A donor near a hard surface in a strong magnetic field

A unit charge sits at the origin, and the electron is kept to 0.5 < z by a hard wall, with no image forces. In effective atomic units the nonrelativistic electron has H = ½(p + A)² − 5000 − 1/r, with A = 5000(−y, x, 0), so B = 10000, and the lowest Landau level is at 0. In the 3D continuum, enclose E, the second level with L_z = −1.

Bounds, including those on constants and percentages, are rounded outwards (lower ones down, upper ones up), as are the least and greatest depths; even an exact value may get a small safety margin. Gaps and percentages come from the printed numbers.

Since 1/r ≤ 1/z, one-dimensional hydrogen gives E ≥ −1/8.

The Landau level n costs 10000n. Let Vₙ(z) be the attraction's element between levels 0 and n. A unit charge at the origin has V₀ = √5000·[(1 − 2ζ²)g + 2ζ]/2, with ζ = √5000·|z| and g = √π exp(ζ²) erfc ζ. That peaks at ½√(5000π) ≤ 62.7, where (Vₙ/V₀)² = 1/8, 3/64 and 25/1024 for n = 1, 2, 3, and falls as 1/|z| − 0.0002/|z|³. On n ≥ 1, a computed matrix norm gives 1/r ≤ 0.73n√B, so the attraction uses at most 0.73/√10000 ≤ 0.0074 of those levels' cost. Completing the square on them puts E between the second levels of the 1D wells V₀ and
  W = V₀ + Y/0.9926,  Y = Σ Vₙχₙ over all n ≥ 1.
Freezing z gives χₙ = Vₙ/(10000n), and Schur's test allows the smoothed χₙ = (10000n + ½p_z²)⁻¹Vₙ, taken on the whole line. The table's Y is summed from unrounded Vₙ.
z | axial attraction | V₀ | V₁ | V₂ | frozen Y | smoothed Y
0.5 | 2.00 | 2.00 | 0.00113 | 1.6e-6 | 1.3e-10 | 1.3e-10
0.505 | 1.98 | 1.98 | 0.00109 | 1.6e-6 | 1.2e-10 | 1.2e-10
0.51 | 1.96 | 1.96 | 0.00106 | 1.5e-6 | 1.1e-10 | 1.1e-10
0.52 | 1.92 | 1.92 | 0.00100 | 1.4e-6 | 1.0e-10 | 1.0e-10
0.54 | 1.85 | 1.85 | 8.95e-4 | 1.1e-6 | 8.0e-11 | 8.0e-11
0.6 | 1.67 | 1.67 | 6.53e-4 | 6.6e-7 | 4.3e-11 | 4.3e-11
0.9 | 1.11 | 1.11 | 1.94e-4 | 8.8e-8 | 3.8e-12 | 3.8e-12

The nodes of u″ = −q²u, q² = 2(depth + ε), count the levels below ε. Take ε = −0.1067 with the frozen W's greatest depth in each step, and ε = −0.068 with V₀'s least. Start from u(0.5) = 0, and carry q and u′/u unrounded.
z | greatest | q | final u′/u | least | q | final u′/u
0.5 to 1 | 2 | 1.95 | 1.33 | 0.999 | 1.36 | 1.68
1 to 1.3 | 1.01 | 1.34 | 0.529 | 0.767 | 1.18 | 0.814
1.3 to 1.6 | 0.77 | 1.15 | 0.0983 | 0.624 | 1.05 | 0.374
1.6 to 2 | 0.627 | 1.02 | −0.329 | 0.499 | 0.928 | 0.0107
2 to 2.5 | 0.502 | 0.889 | −0.914 | 0.399 | 0.814 | −0.338
2.5 to 3 | 0.401 | 0.767 | −2.36 | 0.332 | 0.727 | −0.746
3 to 5 | 0.334 | 0.674 | 0.369 (after a node) | 0.199 | 0.512 | 1.14 (after a node)
5 to 6.3 | 0.201 | 0.434 | 0.0613 | 0.158 | 0.424 | 0.331
6.3 to 7.2 | 0.159 | 0.323 | −0.0337 | 0.138 | 0.374 | 0.153
7.2 to 8 | 0.14 | 0.258 | −0.0902 | 0.124 | 0.335 | 0.0542
8 to 8.9 | 0.126 | 0.196 | −0.137 | 0.112 | 0.297 | −0.0257
8.9 to 10.1 | 0.113 | 0.112 | −0.182 | 0.0989 | 0.249 | −0.105
10.1 to 12 | 0.0993 | 0.122i | −0.233 | 0.0831 | 0.174 | −0.208
12 to 14 | 0.0834 | 0.216i | −0.259 | 0.0713 | 0.0812 | −0.383
Beyond 14 the depths 0.0716 and 0 add a node if u′/u < −0.265 and −0.369. With 1 and 2 nodes, −0.1067 ≤ E ≤ −0.068.

With fine steps, and χ₁ to χ_N smoothed and used in the trial f(z)(|0⟩ + Σχₙ|n⟩):
N | lower | upper | gap/binding | seconds
0 | −0.084157 | −0.084144 | 0.015% | 0.1
1 | −0.084157 | −0.084144 | 0.015% | 0.1
Relative gaps use the electron's binding energy at the best upper bound, 0.084144. The adiabatic approximation, which keeps V₀ alone, has its level between −0.084157 and −0.084144. So the fine steps account for a gap of at most 0.016%, and that approximation misses at most 0.016% of the binding. The binding energy is overstated 1.49 times by 1/r ≤ 1/z.

The adiabatic state has ⟨V₀⟩ ≈ 0.148, ⟨z⟩ ≈ 8.9 and √⟨z²⟩ ≈ 9.57 (uncertified), and rms distance from the axis √(4/10000) ≈ 0.0200.

Varying the wall's z:
wall's z | lower | upper
1 | −0.0695837 | −0.0695741
0 | −0.124742 | −0.124721
−0.2 | −0.296145 | −0.296096
−0.5 | −0.361850 | −0.361792
−1 | −0.391400 | −0.391336
−2 | −0.431837 | −0.431761